Ising network of five spins with a uniform cavity mode

With Pauli matrices X, Y, Z, and no cut-off on the quanta, whose energy is the unit,
H = h + a†a + gV(a + a†), g = 0.3,
h = 0.25(X₁ + X₂ + X₃ + X₄ + X₅) + Z₁Z₂ + Z₁Z₄ + Z₂Z₃ + Z₂Z₅ + Z₃Z₄ + Z₃Z₅,
V = Z₁ + Z₂ + Z₃ + Z₄ + Z₅.
Enclose the lowest energy E.

Bounds are rounded outwards (lower ones down, upper ones up). Gaps come from the printed numbers.

h has the lowest level −4.32387. With |A|² = A†A, dropping |a + gV|² leaves h − 0.09V² ≥ −4.420, where
V² = 5 + 2(Z₁Z₂ + Z₁Z₃ + Z₁Z₄ + Z₁Z₅ + Z₂Z₃ + Z₂Z₄ + Z₂Z₅ + Z₃Z₄ + Z₃Z₅ + Z₄Z₅).
The bound ignores the commutators
C = [h, V] = −0.5i(Y₁ + Y₂ + Y₃ + Y₄ + Y₅),
D = [V, C] = −X₁ − X₂ − X₃ − X₄ − X₅,
C†C = 1.25 + 0.5(Y₁Y₂ + Y₁Y₃ + Y₁Y₄ + Y₁Y₅ + Y₂Y₃ + Y₂Y₄ + Y₂Y₅ + Y₃Y₄ + Y₃Y₅ + Y₄Y₅).

Eigenstates have ⟨[H, Va]⟩ = ⟨(C − V)a − gV²⟩ = 0. Adding cg times this and its adjoint turns the square into |a + g(1 − c)V − gcC|², and leaves h − g²[(1 + c²)V² − c(1 − c)D + c²C†C]. Its lowest level, a lower bound on E for any c, is at least −4.409 at c = 0.1, −4.406 at 0.15, −4.405 at 0.2, −4.406 at 0.25 and −4.409 at 0.3 (near the best of eleven values tried, 10 ms in all). For c = 0.2 the operator is
h − 0.0936V² + 0.0144D − 0.0036C†C = −0.4725 + 0.2356(X₁ + X₂ + X₃ + X₄ + X₅) − 0.0018(Y₁Y₂ + Y₁Y₃ + Y₁Y₄ + Y₁Y₅ + Y₂Y₃ + Y₂Y₄ + Y₂Y₅ + Y₃Y₄ + Y₃Y₅ + Y₄Y₅) + 0.8128(Z₁Z₂ + Z₁Z₄ + Z₂Z₃ + Z₂Z₅ + Z₃Z₄ + Z₃Z₅) − 0.1872(Z₁Z₃ + Z₁Z₅ + Z₂Z₄ + Z₄Z₅).

The adiabatic bound works with the coordinate q = (a + a†)/2 instead. The zero-point energy of an oscillator of frequency κ gives a†a ≥ (1 − κ²)q² − (1 − κ)/2, and what is left can be minimized at each q. The lowest level of h + 0.6qV is concave in q, so it lies above its chords, and its slope is at most 3 in size. At q = 0, ±0.25, …, ±1.75 it is at least −4.324, −4.365, −4.462, −4.585, −4.72, −4.862, −5.008, −5.158. With κ = 0.7 the worst piece is −4.268 − 0.388q + 0.51q² − 0.15, at q ≈ 0.380, so E ≥ −4.492. A finer and wider grid gives −4.478 at κ = 0.75, and a coherent state at q = 0 gives E ≤ −4.323.

Ritz gives −4.3810 with 1 quantum, −4.38437 with 2 and −4.3845318 with 4. From below, E ≥ x if every 32×32 pivot Fₙ = h + n − x − (n + 1)g²VFₙ₊₁⁻¹V is positive, where a completed square shows Fₙ ≥ n/2 for large n. With that and Ritz at 20 quanta, E is in [−4.3845320, −4.3845319] (40 ms). Relative to the shift from h's level (≈ 0.0607) the gaps are 58% (square), 34% (commutator) and 154% (adiabatic).

uncertified means | h | V² | D | C†C
lowest level at c = 0 | −4.32 | 1.07 | 1.65 | 1.37
at c = 0.2 | −4.32 | 1.06 | 1.61 | 1.37
Ritz state, with ⟨a†a⟩ ≈ 0.043 | −4.30 | 1.06 | 1.52 | 1.38

As g varies, with the lower bounds on the left:
g | square | commutator (c) | adiabatic (κ) | E | coherent state
0.075 | −4.330 | −4.329 (0.2) | −4.336 (0.98) | [−4.328, −4.327] | −4.323
0.15 | −4.348 | −4.344 (0.2) | −4.366 (0.92) | [−4.339, −4.338] | −4.323
0.225 | −4.378 | −4.370 (0.2) | −4.415 (0.85) | [−4.358, −4.357] | −4.323
0.3 | −4.420 | −4.405 (0.2) | −4.478 (0.75) | [−4.385, −4.384] | −4.323
0.45 | −4.543 | −4.508 (0.2) | −4.636 (0.6) | [−4.465, −4.464] | −4.349
0.6 | −4.737 | −4.662 (0.2) | −4.846 (0.35) | [−4.589, −4.588] | −4.471